The Hartree–Fock weight in H₃GeF, from energy moments

H₃GeF has Ge–F in that order along the threefold axis z, and one H in the yz plane. It has Ge–H = 1.54 Å, Ge–F = 1.75 Å and ∠HGeF = 107°. Ĥ is the Coulomb Hamiltonian of 14 electrons (30 more are frozen) in 9 orbitals: 8a₁² 9a₁² 5e⁴ 10a₁² 6e⁴ of Hartree–Fock (RHF) in cc-pVDZ, and the lowest 2 of the 4 virtual combinations closest to the STO-3G space. Its rounded integrals define a finite-basis problem, not the continuum one. Energies are in mEh, with totals counted from E(RHF) = −2176.543 Eh. The Fock levels are 8a₁ −1522 (86% on F), 9a₁ −761 (49% on Ge), 5e −619 (87% on F), 10a₁ −598 (59% on F), 6e −484 (59% on H), 11a₁ 318 (68% on Ge) and 12a₁ 354 (52% on Ge). Percentages are uncertified weights of orbitals on sets of like atoms and, below, of vectors in excitations i → a of the RHF determinant (only the largest are listed).

ψ is the lowest of 302 ¹A′ states (in Cs), with energy E₀. Bound w = |⟨Φ|ψ⟩|², for the RHF determinant Φ, from its Lanczos coefficients a_k (diagonal) and b_k, which encode its energy moments, and a sharp floor under the second level. Bounds are rounded outwards. Widths are taken from the printed bounds; other table entries, intermediate steps and diagnostics use unrounded values.

As exceptions, (V/D)², the share of the variance and the share of the slack come from the printed numbers.

The second ¹A′ level (46% 5e → 11a₁), rounded down, is β = 432. A verified Cholesky factorization of Ĥ − β plus a rank-one term proves that only ψ lies below it (this step needs the whole matrix, and is not timed below). So w is Φ's whole weight below 432. These are the heaviest excitations in ψ, each with the norm V and mean energy D of its part of ĤΦ, and the first-order weight (V/D)² (all uncertified):
excitation | coupling V | energy D | (V/D)² | weight in ψ
10a₁² → 11a₁² | 80 | 1266 | 0.0040 | 0.0038
6e² → 12a₁² | 69 | 1229 | 0.0032 | 0.0027
6e² → 11a₁ 12a₁ | 37 | 1136 | 0.0011 | 0.0012
9a₁ 10a₁ → 11a₁² | 39 | 1513 | 0.00066 | 0.00096
8a₁ 10a₁ → 11a₁² | 58 | 2219 | 0.00068 | 0.00093

Their V² make up 56% of the variance, b₁² = 176.29². With a₁ = 0, Cantelli's inequality gives w ≥ 432²/(432² + 176.29²) ≈ 0.857. Next, a₂ = 1715.09, so the Ritz values are 857.545 ∓ √(857.545² + 176.29²) = −17.93 and 1733.02. As E₀ is below the first, averaging (Ĥ − 1733.02)² in Φ gives w ≤ (176.29² + 1733.02²)/1750.95² ≈ 0.990 (Gauss). For the other side, the pivots of the Lanczos matrix minus β start from d₁ = −432, with d₂ = 1715.09 − 432 + 176.29²/432 = 1355.0. Closing the chain with a* = β + b₂²/d₂ = 432 + 623.74²/1355.0 = 719.1 makes β an eigenvalue, with the levels −25.5, 432 and 2027.7 (Gauss–Radau) and the lowest eigenvector (1, −0.1447, 0.1212). No spectrum with these moments has less weight below β (Chebyshev–Markov–Stieltjes), so w ≥ 1/(1 + 0.1447² + 0.1212²) ≈ 0.965.

Repeating this for 8 steps (0.6 ms to find a_k and b_k), the lowest levels also enclose E₀ (Lehmann, Ritz). The last column uses the uncertified w = 0.98579:
k | a_k | b_k | d_k | a* | E₀ ≥ | E₀ ≤ | w ≥ | w ≤ | width/(1 − w)
1 | 0 | 176 | −432 | 360 | −72.0 | 0 | 0.857 | 1 | 10
2 | 1715 | 624 | 1355 | 719 | −25.6 | −17.9 | 0.965 | 0.990 | 1.8
3 | 2503 | 781 | 1784 | 774 | −20.53 | −19.66 | 0.9833 | 0.9870 | 0.26
4 | 2154 | 1302 | 1379 | 1661 | −20.18 | −19.90 | 0.9849 | 0.9864 | 0.11
5 | 3200 | 1219 | 1539 | 1397 | −20.071 | −19.995 | 0.98549 | 0.98598 | 0.034
6 | 2948 | 1392 | 1551 | 1681 | −20.045 | −20.020 | 0.98566 | 0.98585 | 0.013
7 | 5117 | 2239 | 3436 | 1891 | −20.0331 | −20.0255 | 0.985751 | 0.985814 | 0.0044
8 | 3570 | 1333 | 1679 | 1490 | −20.0300 | −20.0278 | 0.985776 | 0.985798 | 0.0015

At k = 3, 67% of the slack is in the lower bound, whose spectrum puts 0.0055 at 432. The true second level has no weight, and the heaviest excited levels have 0.0012 at 1156 (70% 6e² → 12a₁²), 0.0031 at 1444 (43% 10a₁² → 12a₁²) and 0.0033 at 1465 (45% 9a₁ 10a₁ → 11a₁²), uncertified. Lowering β to 206 or 70 would leave w ≥ 0.975 or 0.931. Knowing E₀ = −20.03 would give Eckart's w ≥ 432/452.03 ≈ 0.955, and Gordon's w ≤ 1/(1 + (20.03/176.29)²) ≈ 0.988, and then [0.9828, 0.9862] at k = 2, [0.98542, 0.98589] at k = 3 and [0.98566, 0.98582] at k = 4.